A ladder of bounds on the lowest ¹Σ⁺, ³Σ⁺ and ³Π levels of LiHeH₂⁵⁺ (line with spacings R, 2R/3 and R, R = 1.25 bohr)

Two electrons move in the continuum around fixed nuclei: He, Li, H(1) and H(2) lie on a line in that order, with spacings R, 2R/3 and R, where R = 1.25. In atomic units Ĥ = h₁ + h₂ + 1/r₁₂, with h = −∇²/2 − 2/r_He − 3/r_Li − 1/r_H(1) − 1/r_H(2). Energies omit the nuclear repulsion, 3/0.8333 + 1/1.25 + 6/1.25 + 2/2.0833 + 3/2.0833 + 2/3.3333 ≈ 12.200. The point group is C∞v, of whose rotations about the z axis only multiples of 45° are used to sort the states. In each of the sectors ¹Σ⁺ (totally symmetric), ³Σ⁺ and ³Π (transforming like x), the levels are E₀ ≤ E₁ ≤ …, with each multiplet counted once. Enclose E₀.

Bounds are rounded outwards (lower ones and ρ down, upper ones up). Percentage gaps come from the printed numbers.

The simplest bound unites the centres. With the hydrogen-like g_A = −∇²/2 − 7/r_A, h = (2/7)g_He + (3/7)g_Li + (1/7)g_H(1) + (1/7)g_H(2), so dropping the repulsion and filling each g's shells gives at least −49 for singlets (1s²) and −30.625 for triplets (1s 2s). The states of h below −1.71 are counted by the eigenvalues above 1 of its Birman–Schwinger kernel. Expanding that in 1540 Sturmians, with a bound on the rest, shows that eigenvalue number 16 is at most 0.965, so there are only 15: 7×σ + 3×π + δ. Gaussian orbitals |i⟩ approximate those, and 3×π + 6×σ + δ more, marked °, allow for correlation. Bounds on their residuals prove h ≥ Σ eᵢ|i⟩⟨i| − 1.71(1 − P), where P projects on all 29. These are the main ones used below, with their radius about the centre of charge, their mean inverse distance from each kind of centre (which shows where they sit) and their e:

orbital | √⟨r²⟩ | ⟨1/r_He⟩ | ⟨1/r_Li⟩ | ⟨1/r_H(1)⟩ | ⟨1/r_H(2)⟩ | e
1σ | 0.579 | 0.83 | 3.00 | 1.21 | 0.48 | −7.794
2σ | 1.33 | 1.97 | 0.98 | 0.75 | 0.37 | −5.022
3σ | 1.45 | 0.66 | 1.08 | 1.36 | 0.86 | −3.918
1π | 1.31 | 0.69 | 1.00 | 0.78 | 0.44 | −3.532
4σ | 1.8 | 0.71 | 0.78 | 0.65 | 0.44 | −2.737
5σ | 2.2 | 0.53 | 0.69 | 0.83 | 1.03 | −2.552
2π | 1.9 | 0.64 | 0.62 | 0.63 | 0.47 | −2.429
3π | 2.6 | 0.43 | 0.56 | 0.48 | 0.39 | −1.941
4π° | 1.6 | 1.10 | 0.73 | 0.67 | 0.45 | −1.444

¹Σ⁺ has 13·14/2 (σ⊗σ) + 6·7/2 (π⊗π) + 2·3/2 (δ⊗δ) = 115 configurations. ³Σ⁺ has 13·12/2 (σ⊗σ) + 6·5/2 (π⊗π) + 2·1/2 (δ⊗δ) = 94 configurations. ³Π has 13·6 (σ⊗π) + 6·2 (π⊗δ) = 90 configurations. Without repulsion a configuration has its bare energy, the sum of its e. A state with an electron outside P is only known to lie above −7.794 − 1.71 = −9.504, a ceiling on every bound from these orbitals. Bazley's projection restores part of the repulsion: by Cauchy–Schwarz, 1/r₁₂ is at least the operator that is (Q r₁₂ Q)⁻¹ on a set Q of configurations and 0 elsewhere, so that replacement lowers every level.

Alone in Q, a configuration is lifted by 1/⟨r₁₂⟩, which is less than its true ⟨1/r₁₂⟩, while the others stay at their bare energies. The lowest few are:

sector | configuration | bare | ⟨r₁₂⟩ | bare + 1/⟨r₁₂⟩ | ⟨1/r₁₂⟩
¹Σ⁺ | (1σ)² | −7.794 − 7.794 = −15.588 | 0.7285 | −14.22 | 1.87
¹Σ⁺ | 1σ 2σ | −7.794 − 5.022 = −12.816 | 1.242 | −12.01 | 1.03
¹Σ⁺ | 1σ 3σ | −7.794 − 3.918 = −11.712 | 1.423 | −11.01 | 1.02
¹Σ⁺ | 1σ 4σ | −7.794 − 2.737 = −10.531 | 1.717 | −9.95 | 0.746
³Σ⁺ | 1σ 2σ | −7.794 − 5.022 = −12.816 | 1.402 | −12.10 | 0.814
³Σ⁺ | 1σ 3σ | −7.794 − 3.918 = −11.712 | 1.498 | −11.04 | 0.781
³Σ⁺ | 1σ 4σ | −7.794 − 2.737 = −10.531 | 1.734 | −9.95 | 0.669
³Σ⁺ | 1σ 5σ | −7.794 − 2.552 = −10.346 | 2.127 | −9.88 | 0.597
³Π | 1σ 1π | −7.794 − 3.532 = −11.326 | 1.380 | −10.60 | 0.856
³Π | 1σ 2π | −7.794 − 2.429 = −10.223 | 1.893 | −9.69 | 0.611
³Π | 1σ 3π | −7.794 − 1.941 = −9.735 | 2.527 | −9.34 | 0.505
³Π | 1σ 4π° | −7.794 − 1.444 = −9.238 | 1.594 | −8.61 | 0.719

With Q made of all configurations of the lowest orbitals (8.2 s in all), each sector's first two levels are bounded as follows:

orbitals | size of Q in ¹Σ⁺ | E₀ ≥ | E₁ ≥ | size of Q in ³Σ⁺ | E₀ ≥ | E₁ ≥ | size of Q in ³Π | E₀ ≥ | E₁ ≥
1 | 1 | −14.216 | −12.816 | 0 | −12.816 | −11.712 | 0 | −11.326 | −10.223
2 | 3 | −14.196 | −11.981 | 1 | −12.103 | −11.712 | 0 | −11.326 | −10.223
3 | 6 | −14.154 | −11.979 | 3 | −12.088 | −11.041 | 0 | −11.326 | −10.223
5 | 7 | −14.146 | −11.979 | 3 | −12.088 | −11.041 | 3 | −10.596 | −10.223
7 | 16 | −14.127 | −11.955 | 10 | −12.073 | −11.023 | 5 | −10.592 | −10.223
15 | 35 | −14.110 | −11.940 | 24 | −12.065 | −11.011 | 24 | −10.564 | −9.691
23 | 63 | −14.092 | −11.917 | 47 | −12.055 | −11.001 | 55 | −10.556 | −9.659
29 | 115 | −13.986 | −11.872 | 94 | −12.033 | −10.975 | 90 | −10.524 | −9.655

For a normalized ψ of K symmetrized correlated Gaussians, λ = ⟨Ĥ⟩ is an upper bound and r = (Ĥ − λ)ψ is the residual. If λ < ρ ≤ E₁, then (Ĥ − E₀)(Ĥ − ρ) ≥ 0, which gives Temple's E₀ ≥ λ − ‖r‖²/(ρ − λ). Even with half its kinetic energy, h is certified to stay above −13.5. So with T the electrons' kinetic energy and any s > 0, Ĥ + c ≥ (T + s)/2 for c = 27 + s/2. Dividing the product by Ĥ + c discounts the residual's short wavelengths, and gives the weighted bound E₀ ≥ λ − μ(ρ + c)/(ρ − λ) for a certified μ ≥ 2⟨r|(T + s)⁻¹|r⟩. Both norms are rounded up far enough to cover the rounding of λ.

¹Σ⁺ has ρ = −11.872, s = 5 and c = 29.5:

K | λ | ‖r‖² | μ | Temple's bound | weighted bound | seconds
4 | −13.736 | 25.7 | 0.213 | −27.6 | −15.751 | 0.05
8 | −13.815 | 14.2 | 0.0859 | −21.13 | −14.595 | 0.1
16 | −13.853 | 12.3 | 0.0223 | −20.07 | −14.052 | 0.2
32 | −13.8612 | 5.84 | 0.00436 | −16.80 | −13.8999 | 0.6
64 | −13.86280 | 2.34 | 0.000595 | −15.04 | −13.86807 | 1.6
128 | −13.863008 | 0.707 | 5.08×10⁻⁵ | −14.219 | −13.863458 | 5.5
256 | −13.8630252 | 0.408 | 4.80×10⁻⁶ | −14.068 | −13.8630677 | 22

In the last row ρ − λ = 1.9910252, so the weighted bound subtracts 4.80×10⁻⁶·17.628/1.9910252 ≤ 0.0000425.

³Σ⁺ has ρ = −10.975, s = 5 and c = 29.5:

K | λ | ‖r‖² | μ | Temple's bound | weighted bound | seconds
4 | −11.834 | 22.1 | 0.235 | −37.6 | −16.902 | 0.04
8 | −11.944 | 17.1 | 0.124 | −29.6 | −14.315 | 0.1
16 | −12.004 | 10.7 | 0.0310 | −22.5 | −12.563 | 0.3
32 | −12.016 | 5.58 | 0.00710 | −17.38 | −12.143 | 0.6
64 | −12.0189 | 2.56 | 0.00101 | −14.48 | −12.0369 | 1.7
128 | −12.01937 | 1.08 | 0.000103 | −13.06 | −12.02120 | 5.7
256 | −12.019409 | 0.411 | 1.10×10⁻⁵ | −12.413 | −12.019605 | 23

In the last row ρ − λ = 1.044409, so the weighted bound subtracts 1.10×10⁻⁵·18.525/1.044409 ≤ 0.000196.

³Π has ρ = −9.655, s = 5 and c = 29.5 (its Gaussians also reach ³Φ, which Bazley's bound puts above −9.504):

K | λ | ‖r‖² | μ | Temple's bound | weighted bound | seconds
4 | −10.403 | 16.0 | 0.136 | −31.8 | −14.012 | 0.08
8 | −10.474 | 9.79 | 0.0567 | −22.5 | −11.848 | 0.2
16 | −10.500 | 8.20 | 0.0179 | −20.21 | −10.921 | 0.5
32 | −10.5078 | 3.17 | 0.00335 | −14.23 | −10.5858 | 1.1
64 | −10.5092 | 1.80 | 0.000608 | −12.62 | −10.5234 | 3.1
128 | −10.50940 | 0.804 | 0.000146 | −11.451 | −10.51280 | 10
256 | −10.509446 | 0.408 | 3.91×10⁻⁵ | −10.987 | −10.510355 | 40

In the last row ρ − λ = 0.854446, so the weighted bound subtracts 3.91×10⁻⁵·19.845/0.854446 ≤ 0.000909.

Here are the lower bounds together. In brackets is each one's gap to the best upper bound, relative to the ionization energy (the ion's ground energy, from a separate trial function, less this level's upper bound: −7.791 + 13.863 = 6.072 for ¹Σ⁺, −7.791 + 12.019 = 4.228 for ³Σ⁺, −7.791 + 10.509 = 2.718 for ³Π).

method | ¹Σ⁺ | ³Σ⁺ | ³Π
united centres | −49 (579%) | −30.625 (440%) | −30.625 (740%)
bare | −15.588 (28%) | −12.816 (19%) | −11.326 (30%)
Bazley, one configuration | −14.216 (5.8%) | −12.103 (2.0%) | −10.602 (3.4%)
Bazley, 29 orbitals | −13.986 (2.0%) | −12.033 (0.32%) | −10.524 (0.54%)
Temple | −14.068 (3.4%) | −12.413 (9.3%) | −10.987 (18%)
weighted | −13.8630677 (0.00070%) | −12.019605 (0.0046%) | −10.510355 (0.033%)
E₀ ∈ | [−13.8630677, −13.8630252] | [−12.019605, −12.019409] | [−10.510355, −10.509446]

³Σ⁺ − ¹Σ⁺ is in [1.8434202, 1.8436587], and the first row whose bound on ³Σ⁺ proves that order is "bare". ³Π − ¹Σ⁺ is in [3.3526702, 3.3536217], and the first row whose bound on ³Π proves that order is "bare". Adding 12.2 for the centres puts ¹Σ⁺ above −1.664, at least 5.558 above separated ground-state Li⁺ + He²⁺ + H⁺ + H⁺ (at most −(3 − 5/16)² ≤ −7.222, by a screened 1s² trial function). Adding 12.2 for the centres puts ³Σ⁺ above 0.180, at least 6.680 above separated ground-state Li²⁺ + He⁺ + H⁺ + H⁺ (−9/2 − 2 = −6.5). The lowest triplet is ³Σ⁺, as the same methods give ³Π ≥ −10.510355 and at least −9.504 in every other sector. The last trial functions have these means, which are not bounds (Σ runs over the electrons, and equivalent centres are averaged):

state | kinetic energy | r₁₂ | 1/r₁₂ | Σ1/r_He | Σ1/r_Li | Σ1/r_H(1) | Σ1/r_H(2)
¹Σ⁺ | 7.483 | 0.858 | 1.568 | 1.732 | 5.368 | 2.383 | 0.963
³Σ⁺ | 7.231 | 1.47 | 0.769 | 2.816 | 3.867 | 1.934 | 0.852
³Π | 6.023 | 1.53 | 0.770 | 1.492 | 3.824 | 1.933 | 0.913